Frustrated array of π junctions on the checkerboard lattice: moment bootstrap

On the infinite checkerboard lattice (a square lattice with both diagonals in every second square), each site has a phase θ and an integer charge n = −i∂/∂θ. A site has 4 square bonds and 2 diagonal bonds. With θ_ij = θ_i − θ_j,
H = ½ Σ n_i² + (2/3) Σ_square cos θ_ij + (1/3) Σ_diagonal cos θ_ij.
Bound the ground-state energy per site, e.

Bounds and proved ranges are rounded outwards (lower ends down, upper ends up). Gaps come from the rounded bounds.

A first lower bound is an uncertainty relation. Let C + iS = −(2/3) Σ_square exp i(θ − θ_j) − (1/3) Σ_diagonal exp i(θ − θ_j) around a site, so that C² + S² ≤ 100/9. For A = n − i(1/3)S, A†A ≥ 0 reads n² ≥ (1/3)C − (1/9)S². A site's energy is at least ½n² − ½C ≥ (1/18)C² − (1/3)C − 50/81, so e ≥ −181/162.

Trial states give the upper bounds −0.360 from a mean-field product with |⟨exp iθ⟩| = 0.80; −0.377 from a product of clusters of 4 sites.

The bootstrap works with the moments of a large periodic lattice's ground state, which stays a ground state when averaged over the space group, complex conjugation, the global phase and (θ, n) → (−θ, −n). Let 1 be a neighbour of site 0 across a square bond and 2 be a neighbour across a diagonal bond, with a prime for another such neighbour, and average over the choices. Products are Weyl-ordered. Then
e = ½⟨n²⟩ + (4/3)⟨cos(θ₀ − θ₁)⟩ + (1/3)⟨cos(θ₀ − θ₂)⟩.
Minimizing this under constraints that the ground state obeys gives a lower bound. For any operators O, the matrix ⟨O†O′⟩ is positive (positivity), and ⟨[H, O]⟩ = 0 (stationarity). As no O can lower the energy, the matrix G(O, O′) = ½⟨O†[H, O′] + O′†[H, O]⟩ is positive too (stability). For example,
⟨[H, n₀ exp i(θ₀ − θ₁)]⟩ = 1/3 + ⟨cos(θ₁ − θ₁′)⟩ + (1/3)⟨cos(θ₁ − θ₂)⟩ − ⟨n₀n₁ cos(θ₀ − θ₁)⟩ + ⟨n₀² cos(θ₀ − θ₁)⟩ − (1/3)⟨cos(2θ₀ − 2θ₁)⟩ − ⟨cos(2θ₀ − θ₁ − θ₁′)⟩ − (1/3)⟨cos(2θ₀ − θ₁ − θ₂)⟩ = 0
⟨[H, n₀ exp i(θ₀ − θ₂)]⟩ = 1/6 + (4/3)⟨cos(θ₁ − θ₂)⟩ + (1/6)⟨cos(θ₂ − θ₂′)⟩ − ⟨n₀n₂ cos(θ₀ − θ₂)⟩ + ⟨n₀² cos(θ₀ − θ₂)⟩ − (1/6)⟨cos(2θ₀ − 2θ₂)⟩ − (4/3)⟨cos(2θ₀ − θ₁ − θ₂)⟩ − (1/6)⟨cos(2θ₀ − θ₂ − θ₂′)⟩ = 0
G(n, n) = −(4/3)⟨cos(θ₀ − θ₁)⟩ − (1/3)⟨cos(θ₀ − θ₂)⟩
G(exp(iθ), exp(iθ)) = 1/2
G(n exp(iθ), n exp(iθ)) = 1/8 + (3/2)⟨n²⟩ − (4/3)⟨cos(θ₀ − θ₁)⟩ − (1/3)⟨cos(θ₀ − θ₂)⟩
G(exp(iθ), n exp(iθ)) = 1/4 + ⟨n²⟩

The first rung is positivity for the operators 1, n₀, and n_j and exp ±iθ_0j for the 6 neighbours j of site 0. Later rungs add stationarity and stability, which grow with the moments in use, and these groups of operators (not counting any that the first rung has):
phases (23 operators): exp iθ within two steps
two-step (62 operators): exp iθ_ik for two-step paths ijk that contain site 0
doubles (12 operators): exp 2iθ_ij on bonds at site 0
kicks (38 operators): exp iθ_i times 1, n_i, n_j or exp iθ_ij on the same bonds
currents (24 operators): n_i exp ±iθ_ij there
Each dual certificate is checked in interval arithmetic. Its residual is controlled by a priori bounds from ⟨n²⟩ ≤ 3.4, which holds because e is at most the energy of n = 0.

Each row keeps the earlier constraints. Where there was a choice, the first column shows the gap that each candidate would leave, and the best was taken. Gaps to −0.377 are relative to the best trial state's gain over the state n = 0, which is 0.377.
gap if added | added | moments | largest matrix | e ≥ | gap | seconds (other candidates excluded)
– | first rung | 21 | 20 | −0.509 | 35% | 0.02
phases 35%, two-step 28%, doubles 24%, kicks 20%, currents 20%, stationarity 35%, stability 35% | kicks | 72 | 38 | −0.451 | 20% | 0.04
phases 18%, two-step 19%, doubles 20%, currents 20%, stationarity 19%, stability 19% | phases | 114 | 54 | −0.443 | 18% | 0.06
two-step 18%, doubles 18%, currents 18%, stationarity 17%, stability 17% | stationarity | 114 | 54 | −0.441 | 17% | 0.07
two-step 17%, doubles 17%, currents 17%, stability 17% | stability | 593 | 54 | −0.440 | 17% | 0.5
two-step 17%, doubles 16%, currents 15% | currents | 593 | 54 | −0.432 | 15% | 0.9
two-step 14%, doubles 14% | two-step | 951 | 106 | −0.428 | 14% | 3
– | doubles | 1086 | 118 | −0.426 | 13% | 4
The last rung has 104 stationarity equations. Its gap is 15% without currents, 14% without two-step, 14% without stability, 14% without doubles, 14% without stationarity and still 13% without kicks or without phases.

Some optimal moments of the first and last rungs follow. They are uncertified, and quantities at an optimum use their unrounded values. Extremizing a moment on the last rung, with the energy held below the best trial state's, proves a range for it. A dash marks a first-rung moment that isn't in e, or a range that wasn't calculated.
moment | first rung | last rung | proved range
⟨n²⟩ | 0.36 | 0.49 | 0.36 to 0.64
⟨cos(θ₀ − θ₁)⟩ | −0.66 | −0.65 | −0.69 to −0.49
⟨cos(θ₀ − θ₂)⟩ | 0.55 | 0.58 | 0.28 to 0.65
⟨n₀n₁⟩ | – | −0.113 | –
⟨cos(2θ₀ − 2θ₁)⟩ | – | 0.188 | –
At the last optimum, G(exp(iθ), n exp(iθ))² ≤ G(exp(iθ), exp(iθ)) G(n exp(iθ), n exp(iθ)) reads 0.745² ≤ 0.500 × 1.54. In all, −0.426 ≤ e ≤ −0.377. Fitted to the last rung's moments, the operator A ≈ n₀ + 0.42i Σ_square sin θ_0j + 0.0058i Σ_diagonal sin θ_0j + 0.061i Σ_square sin 2θ_0j + 0.0099i Σ_diagonal sin 2θ_0j has ⟨A†A⟩ = 0.0039 before rounding, against 0.49 for its first term alone, so its square is a nearly tight constraint.

With kicks, phases, stationarity, stability and currents added, at other Josephson couplings:
factor | e ≥ | trial state's e | ⟨n²⟩
1/4 | −0.033 | −0.012 | 0.02 to 0.19
1/2 | −0.133 | −0.087 | 0.08 to 0.45
2 | −1.157 | −1.089 | 0.66 to 0.91
4 | −2.774 | −2.675 | 1.05 to 1.29